The zero-point energy of springs on a graph of six sites and eight bonds

Each site has a position x and a momentum p = −i∂/∂x. Enclose the lowest eigenvalue E₀ of
  (a) 2H = Σ pᵢ² + x₁² + 4x₂² + 4x₃² + x₄² + x₅² + x₆² + (x₁ − x₂)² + (x₁ − x₃)² + (x₂ − x₃)² + 4(x₂ − x₄)² + (x₃ − x₄)² + 4(x₃ − x₅)² + 3(x₄ − x₅)² + 3(x₄ − x₆)²
  (b) 2H = Σ pᵢ² + 4x₁² + 2x₂² + 4x₃² + 2x₄² + 3x₅² + 2x₆² + 4(x₁ − x₂)² + (x₁ − x₃)² + (x₂ − x₃)² + (x₂ − x₄)² + 3(x₃ − x₄)² + 3(x₃ − x₅)² + (x₄ − x₅)² + 4(x₄ − x₆)²

Bounds are rounded outwards (lower ones down, upper ones up), and the rounded matrix W has its diagonal lowered where the proof needs it. Percentages come from the rounded numbers as printed.

(a) The potential is xᵀKx/2, with K = [[3, −1, −1, 0, 0, 0], [−1, 10, −1, −4, 0, 0], [−1, −1, 11, −1, −4, 0], [0, −4, −1, 12, −3, −3], [0, 0, −4, −3, 8, 0], [0, 0, 0, −3, 0, 4]]. Dropping the springs gives E₀ ≥ 4, and a product of Gaussians gives E₀ ≤ ½Σ√Kᵢᵢ = 1 + √2 + 3√3/2 + √10/2 + √11/2 ≤ 8.2518. The exact answer is ½ tr √K, so let W be a rounded, symmetric √K. With A = ∇ + Wx and R = K − W², 2H = A†·A + ΣWᵢᵢ + xᵀRx. If R is diagonally dominant then R ⪰ 0, and ½ tr W is a lower bound. The energy of the state exp(−xᵀWx/2) exceeds that by ¼ tr(RW⁻¹), which is at most (tr R)/(4w) if W ⪰ w > 0.

Keeping only the diagonal and the bonds, take W = [[1.5, −0.2, −0.2, 0, 0, 0], [−0.2, 2.8, −0.2, −0.7, 0, 0], [−0.2, −0.2, 3, −0.2, −0.7, 0], [0, −0.7, −0.2, 3.1, −0.5, −0.6], [0, 0, −0.7, −0.5, 2.3, 0], [0, 0, 0, −0.6, 0, 1.6]].
Then R = [[0.67, −0.18, −0.14, −0.18, −0.14, 0], [−0.18, 1.59, −0.02, 0.09, −0.49, −0.42], [−0.14, −0.02, 1.39, −0.27, −0.39, −0.12], [−0.18, 0.09, −0.27, 1.25, −0.44, −0.18], [−0.14, −0.49, −0.39, −0.44, 1.97, −0.3], [0, −0.42, −0.12, −0.18, −0.3, 1.08]], whose diagonal dominates by 0.03, 0.39, 0.45, 0.09, 0.21, 0.06. So E₀ ≥ 7.15. Gershgorin's discs give w = 1, and E₀ ≤ 7.15 + 7.95/(4·1) = 9.1375, which does not improve on the earlier upper bound.

Take W = [[1.6, −0.25, −0.2, −0.05, −0.05, 0], [−0.25, 3, −0.2, −0.65, −0.1, −0.1], [−0.2, −0.2, 3.15, −0.25, −0.7, −0.05], [−0.05, −0.65, −0.25, 3.2, −0.55, −0.6], [−0.05, −0.1, −0.7, −0.55, 2.6, −0.1], [0, −0.1, −0.05, −0.6, −0.1, 1.8]].
Then R = [[0.3325, 0.0725, −0.1475, 0, 0.0175, −0.07], [0.0725, 0.455, −0.0575, −0.1475, 0.04, 0.07], [−0.1475, −0.0575, 0.4425, 0.0325, −0.1475, 0.0075], [0, −0.1475, 0.0325, 0.61, −0.1125, −0.1325], [0.0175, 0.04, −0.1475, −0.1125, 0.425, 0.065], [−0.07, 0.07, 0.0075, −0.1325, 0.065, 0.3775]], whose diagonal dominates by 0.025, 0.0675, 0.05, 0.185, 0.0425, 0.0325. So E₀ ≥ 7.675. Gershgorin's discs give w = 0.95, and E₀ ≤ 7.675 + 2.6425/(4·0.95) ≤ 8.3704, which does not improve on the earlier upper bound.

Hence 7.675 ≤ E₀ ≤ 8.2518, a gap of 14% of the upper bound on what the springs add (8.2518 − 4 = 4.2518). Numerically (uncertified) E₀ ≈ 7.9379, so the upper bound has 54% of the slack.

(b) Now K = [[9, −4, −1, 0, 0, 0], [−4, 8, −1, −1, 0, 0], [−1, −1, 12, −3, −3, 0], [0, −1, −3, 11, −1, −4], [0, 0, −3, −1, 7, 0], [0, 0, 0, −4, 0, 6]]. Without springs, E₀ ≥ 2 + 3√2/2 + √3/2 ≥ 4.9873, and a product of Gaussians gives E₀ ≤ ½Σ√Kᵢᵢ = 3/2 + √2 + √3 + √6/2 + √7/2 + √11/2 ≤ 8.8522.

Keeping only the diagonal and the bonds, take W = [[2.7, −0.7, −0.2, 0, 0, 0], [−0.7, 2.5, −0.2, −0.2, 0, 0], [−0.2, −0.2, 3.2, −0.5, −0.5, 0], [0, −0.2, −0.5, 3, −0.2, −0.7], [0, 0, −0.5, −0.2, 2.4, 0], [0, 0, 0, −0.7, 0, 2.1]].
Then R = [[1.18, −0.4, 0.04, −0.24, −0.1, 0], [−0.4, 1.18, −0.1, 0, −0.14, −0.14], [0.04, −0.1, 1.18, −0.04, −0.3, −0.35], [−0.24, 0, −0.04, 1.18, −0.17, −0.43], [−0.1, −0.14, −0.3, −0.17, 0.95, −0.14], [0, −0.14, −0.35, −0.43, −0.14, 1.1]], whose diagonal dominates by 0.4, 0.4, 0.35, 0.3, 0.1, 0.04. So E₀ ≥ 7.95. Gershgorin's discs give w = 1.4, and E₀ ≤ 7.95 + 6.77/(4·1.4) = 5129/560 ≤ 9.1590, which does not improve on the earlier upper bound.

Take W = [[2.86, −0.72, −0.18, −0.04, −0.02, −0.02], [−0.72, 2.68, −0.2, −0.2, −0.04, −0.04], [−0.18, −0.2, 3.32, −0.5, −0.52, −0.06], [−0.04, −0.2, −0.5, 3.16, −0.22, −0.74], [−0.02, −0.04, −0.52, −0.22, 2.54, −0.04], [−0.02, −0.04, −0.06, −0.74, −0.04, 2.3]].
Then R = [[0.2672, −0.0568, −0.0632, −0.0124, −0.024, 0.0332], [−0.0568, 0.216, −0.0528, 0.0008, 0.0448, 0.0232], [−0.0632, −0.0528, 0.3812, 0.034, −0.0768, −0.0652], [−0.0124, 0.0008, 0.034, 0.1268, −0.0444, −0.0072], [−0.024, 0.0448, −0.0768, −0.0444, 0.226, −0.0024], [0.0332, 0.0232, −0.0652, −0.0072, −0.0024, 0.1552]], whose diagonal dominates by 0.0776, 0.0376, 0.0892, 0.028, 0.0336, 0.024. So E₀ ≥ 8.43. Gershgorin's discs give w = 1.4, and E₀ ≤ 8.43 + 1.3724/(4·1.4) ≤ 8.6751.

Hence 8.43 ≤ E₀ ≤ 8.6751, a gap of 6.6% of the upper bound on what the springs add (8.6751 − 4.9873 = 3.6878). Numerically E₀ ≈ 8.5520, so the upper bound has 50% of the slack.